The first electron miniband of a nonpolar ZnO/MgZnO superlattice with eight layers in 8.7 nm

At zero in-plane momentum, an electron's envelope u(z) has H = −(d/dz) p (d/dz) + V, with p = (38.1/m) meV nm² for a relative mass m. These model layers repeat without end:

layer | material | d (nm) | V (meV) | m
1 | Mg0.3Zn0.7O | 0.8 | 420 | 0.3
2 | ZnO | 2 | 0 | 0.24
3 | Mg0.3Zn0.7O | 1.2 | 420 | 0.3
4 | ZnO | 1 | 0 | 0.24
5 | Mg0.3Zn0.7O | 0.5 | 420 | 0.3
6 | ZnO | 1 | 0 | 0.24
7 | Mg0.3Zn0.7O | 1 | 420 | 0.3
8 | ZnO | 1.2 | 0 | 0.24

Enclose miniband 1 for all Bloch vectors, in meV.

All bounds are rounded outwards (lower ones down, upper ones up). Widths, gaps and percentages come from the printed bounds.

A free (Neumann) cut lets u jump, so it can only lower the levels. A hard (Dirichlet) one forces u = 0, and can only raise them. Neither leaves any dependence on the Bloch vector. Cutting all eight interfaces leaves boxes with levels V + p(jπ/d)², from j = 0 if free and j = 1 if hard. Here p ≈ 127.00, 158.75, 127.00, 158.75, 127.00, 158.75, 127.00, 158.75 and pπ²/d² ≈ 1958.5, 391.70, 870.44, 1566.8, 5013.8, 1566.8, 1253.4, 1088.1. Rounded outwards, the free levels start 0, 0 and the hard ones 392, 1089.

Cutting through the middles of layers 1, 3, 5 and 7 leaves four wells.

between layers | lowest free levels ≥ | lowest hard levels ≤
1 and 3 | 100.9, 405.7 | 177.8, 715.5
3 and 5 | 164.6 | 466.8
5 and 7 | 157.6 | 497.1
7 and 1 | 153.7 | 352.1

Sorted, these put miniband 1 in [100.9, 177.8] and miniband 2 above 153.7, which doesn't separate them.

Each level is certified by a count. A layer's solution with end values u and w gives ⟨H − E⟩ = a(u² + w²) − 2buw, where q = √(|E − V|/p), a = pq cot qd and b = pq/sin qd (hyperbolic if E < V). Adding these forms gives an exact Schur complement, a cyclic matrix in which neighbouring interfaces couple by −b (the last by +b if u is antiperiodic). So the levels below E number Σ ⌊qd/π⌋, over layers with E > V, plus that matrix's negative pivots (Wittrick–Williams).

By Floquet theory the bottom of miniband 1 is the first periodic level. At E = 121.5, with p and q unrounded in the later columns:

layer | E − V | q | qd | a | b
1 | −298.5 | 1.5331 | 1.226 | 231.362 | 124.975
2 | 121.5 | 0.8748 | 1.750 | −25.114 | 141.134
3 | −298.5 | 1.5331 | 1.840 | 204.786 | 63.464
4 | 121.5 | 0.8748 | 0.875 | 116.020 | 180.966
5 | −298.5 | 1.5331 | 0.767 | 301.904 | 230.731
6 | 121.5 | 0.8748 | 0.875 | 116.020 | 180.966
7 | −298.5 | 1.5331 | 1.533 | 213.736 | 88.168
8 | 121.5 | 0.8748 | 1.050 | 79.700 | 160.125

From the interface before layer 1, the diagonal is 311.062, 206.248, 179.672, 320.806, 417.924, 417.924, 329.756, 293.436 and the corner entry −160.125. These rounded entries have pivots 311, 156, 52.0, 243, 283, 230, 187, 1.4, of the same signs as the exact ones, so the count is 0 + 0 = 0 and the bottom is above 121.5.

The top of miniband 1 is the first antiperiodic level. At E = 124.1:

layer | E − V | q | qd | a | b
1 | −295.9 | 1.5264 | 1.221 | 230.782 | 125.224
2 | 124.1 | 0.8842 | 1.768 | −28.090 | 143.143
3 | −295.9 | 1.5264 | 1.832 | 204.059 | 63.723
4 | 124.1 | 0.8842 | 0.884 | 115.053 | 181.489
5 | −295.9 | 1.5264 | 0.763 | 301.502 | 230.920
6 | 124.1 | 0.8842 | 0.884 | 115.053 | 181.489
7 | −295.9 | 1.5264 | 1.526 | 213.071 | 88.431
8 | 124.1 | 0.8842 | 1.061 | 78.476 | 160.809

From the interface before layer 1, the diagonal is 309.258, 202.692, 175.969, 319.112, 416.555, 416.555, 328.124, 291.547 and the corner entry 160.809. These rounded entries have pivots 309, 152, 41.2, 220, 267, 217, 176, −1.9, of the same signs as the exact ones, so the count is 0 + 1 = 1 and the top is below 124.1.

Bisecting on the same count gives the levels for each choice of cut:

cut at | bottom ≥ | top ≤ | excess over the last row's width | time
every interface | 0 | 392 | 1.6×10⁴% | –
every barrier | 100.9 | 177.8 | 2964% | 0.2 s
middle of layer 1 only | 109.3 | 152.3 | 1613% | 62 ms on average
middle of layer 2 only | 117.9 | 175.2 | 2183% | –
middle of layer 3 only | 114.3 | 135.1 | 729% | –
middle of layer 4 only | 121.20 | 125.34 | 65% | –
middle of layer 5 only | 121.36 | 124.32 | 18% | –
middle of layer 6 only | 121.46 | 124.06 | 3.6% | –
middle of layer 7 only | 120.58 | 125.24 | 86% | –
middle of layer 8 only | 116.4 | 131.7 | 510% | –
no cut | 121.55 | 124.06 | – | 56 ms

The free cut in layer 1 loses about 12 at the bottom. Adding γu² just after it and subtracting γu² just before it changes nothing in the uncut crystal, but makes the bound 116.76 at γ = 42, 121.54 at γ = 84 and 27.82 at γ = 170 meV nm. These γ are chosen from the uncut crystal's edge state, as about half, once and twice its p(du/dz)/u ≈ 84.2 there.

With no cut, the bottom is also at most 121.56 and the top at least 124.05, so the width lies in [2.49, 2.51]. Miniband 2 starts in [175.65, 175.66], so the gap above lies in [51.59, 51.61].